Ground-state bootstrap of two coupled Kerr oscillators with one- and two-photon driving

Bosonic modes a and b have, with no cut-off on the number of quanta,
  H = a†²a² + 2a†a − (a† + a) + 0.5b†²b² − b†b − (b†² + b²) + 2(a†b + b†a) − 0.25(a†b†a + a†ab).
Bound its lowest eigenvalue E₀ on both sides.

Bounds, including derived ones, are rounded outwards (lower ones down, upper ones up). Widths and growth factors come from the printed numbers, and keep two significant digits.

Means are taken in a ground state, averaged over complex conjugation, so they are real. The equations of motion are
  [a, H] = 2a†a² − 0.25b†a − 0.25ab + 2a + 2b − 1
  [b, H] = b†b² − 0.25a†a + 2a − 2b† − b
Stationarity, ⟨[O, H]⟩ = 0, gives
  O = a: 2⟨a†a²⟩ − 0.25⟨ab⟩ − 0.25⟨b†a⟩ + 2⟨a⟩ + 2⟨b⟩ − 1 = 0
  O = b: ⟨b†b²⟩ − 0.25⟨a†a⟩ + 2⟨a⟩ − 3⟨b⟩ = 0
  O = a²: 4⟨a†a³⟩ − 0.5⟨a²b⟩ − 0.5⟨b†a²⟩ + 6⟨a²⟩ + 4⟨ab⟩ − 2⟨a⟩ = 0
  O = a†b: −2⟨a†b†a²⟩ + ⟨b†²ab⟩ − 0.25⟨a†a²⟩ + 0.25⟨b†ab⟩ + 0.25⟨b†²a⟩ + 2⟨a†a⟩ − 2⟨ab⟩ − 3⟨b†a⟩ − 2⟨b†b⟩ + ⟨b⟩ = 0
  O = ab: 2⟨a†a²b⟩ + ⟨b†ab²⟩ − 0.25⟨a†a²⟩ − 0.25⟨ab²⟩ − 0.25⟨b†ab⟩ + 2⟨a²⟩ + ⟨ab⟩ − 2⟨b†a⟩ + 2⟨b²⟩ − 0.25⟨a⟩ − ⟨b⟩ = 0
No operator lowers the ground energy, so ⟨O†[H, O]⟩ ≥ 0:
  O = a: −2⟨a†²a²⟩ + 0.5⟨a†ab⟩ − 2⟨a†a⟩ − 2⟨b†a⟩ + ⟨a⟩ ≥ 0
  O = a†: 2⟨a†²a²⟩ − 0.5⟨a†ab⟩ + 6⟨a†a⟩ + 2⟨b†a⟩ − ⟨a⟩ − 0.5⟨b⟩ + 2 ≥ 0
  O = b: −⟨b†²b²⟩ + 0.25⟨a†ab⟩ − 2⟨b†a⟩ + 2⟨b²⟩ + ⟨b†b⟩ ≥ 0
  O = b†: ⟨b†²b²⟩ − 0.25⟨a†ab⟩ + 2⟨b†a⟩ − 2⟨b²⟩ + ⟨b†b⟩ − 1 ≥ 0
  O = a†a: −2⟨b†a⟩ + ⟨a⟩ ≥ 0
  O = a†b: 2⟨a†²b†a²b⟩ − ⟨a†b†²ab²⟩ + 0.25⟨a†²a²b⟩ − 0.5⟨a†b†ab²⟩ − 2⟨a†b†a²⟩ + 2⟨a†ab²⟩ + 7⟨a†b†ab⟩ + 2⟨b†²ab⟩ − ⟨b†²b²⟩ + 0.5⟨a†ab⟩ − ⟨b†ab⟩ − 0.5⟨b†b²⟩ − 2⟨b†a⟩ + 2⟨b²⟩ + 3⟨b†b⟩ ≥ 0

By themselves, squares O†O with O above degree 2 add nothing, since their leading terms can't cancel. They count in the rows that impose both ⟨O†O⟩ ≥ 0 and ⟨O†[H, O]⟩ ≥ 0. The table has the least and greatest ⟨H⟩ that the constraints allow, for all O up to a degree, from exactly checked semidefinite duals. The width between them is relative to 0.356, the best upper bound's gain over the best coherent state, whose energy is about −10.007.

constraints | free moments | lower | upper | width | seconds
squares only | 37 | −10.387 | none | — | 0.05
both, degree 2 | 52 | −10.386 | −3.214 | 20 | 0.1
both, degree 3 | 121 | −10.3628310 | −8.410 | 5.5 | 2
both, degree 4 | 229 | −10.362828812 | −8.462 | 5.3 | 26

A trial state with 30 oscillator states a mode gives E₀ ≤ −10.362828811. With constraints left out at degree 3, each bound's distance from the opposite end of the best interval, [−10.362828812, −10.362828811], grows by the factor in brackets:

restriction | lower | upper
O above degree 2 only annihilates | −10.3654 (×1200) | −5.779 (×2.3)
O above degree 2 has at most one creation operator | −10.36362 (×360) | −7.049 (×1.7)
no O above degree 2 mixes modes | −10.36310 (×120) | −7.115 (×1.7)
⟨O†[H, O]⟩ ≥ 0 only to degree 2, stationarity kept | −10.362886 (×26) | −7.745 (×1.3)
⟨O†O⟩ only to degree 2 | −10.3658 (×1400) | −7.615 (×1.4)

With ⟨H⟩ at most the trial state's energy, the constraints bound other means, beside uncertified values.

mean of | certified at degree 3 | an optimum with squares only
a†a | [1.08825, 1.08827] | 1.09
b†b | [4.03648, 4.03651] | 4.05
a†²a² | [0.88010, 0.88013] | 0.87
a† + a | [2.05047, 2.05052] | 2.00
a†² + a² | [1.76860, 1.76863] | 1.76
a†b + b†a | [−4.15290, −4.15287] | −4.17
a†b† + ab | [−3.94920, −3.94916] | −3.95
a†b†ab | [4.17460, 4.17466] | 4.19

The best coherent state, rounded to a = 1 and b = −2, gives E₀ ≤ −10.000. The ratio ⟨a†²a²⟩/⟨a†a⟩² is in [0.7431, 0.7432], so the number distribution is narrower than Poisson's. The variance of a + a† is in [0.7404, 0.7408], below the vacuum's 1. The covariance of a†a and b†b is negative, in [−0.21822, −0.21803].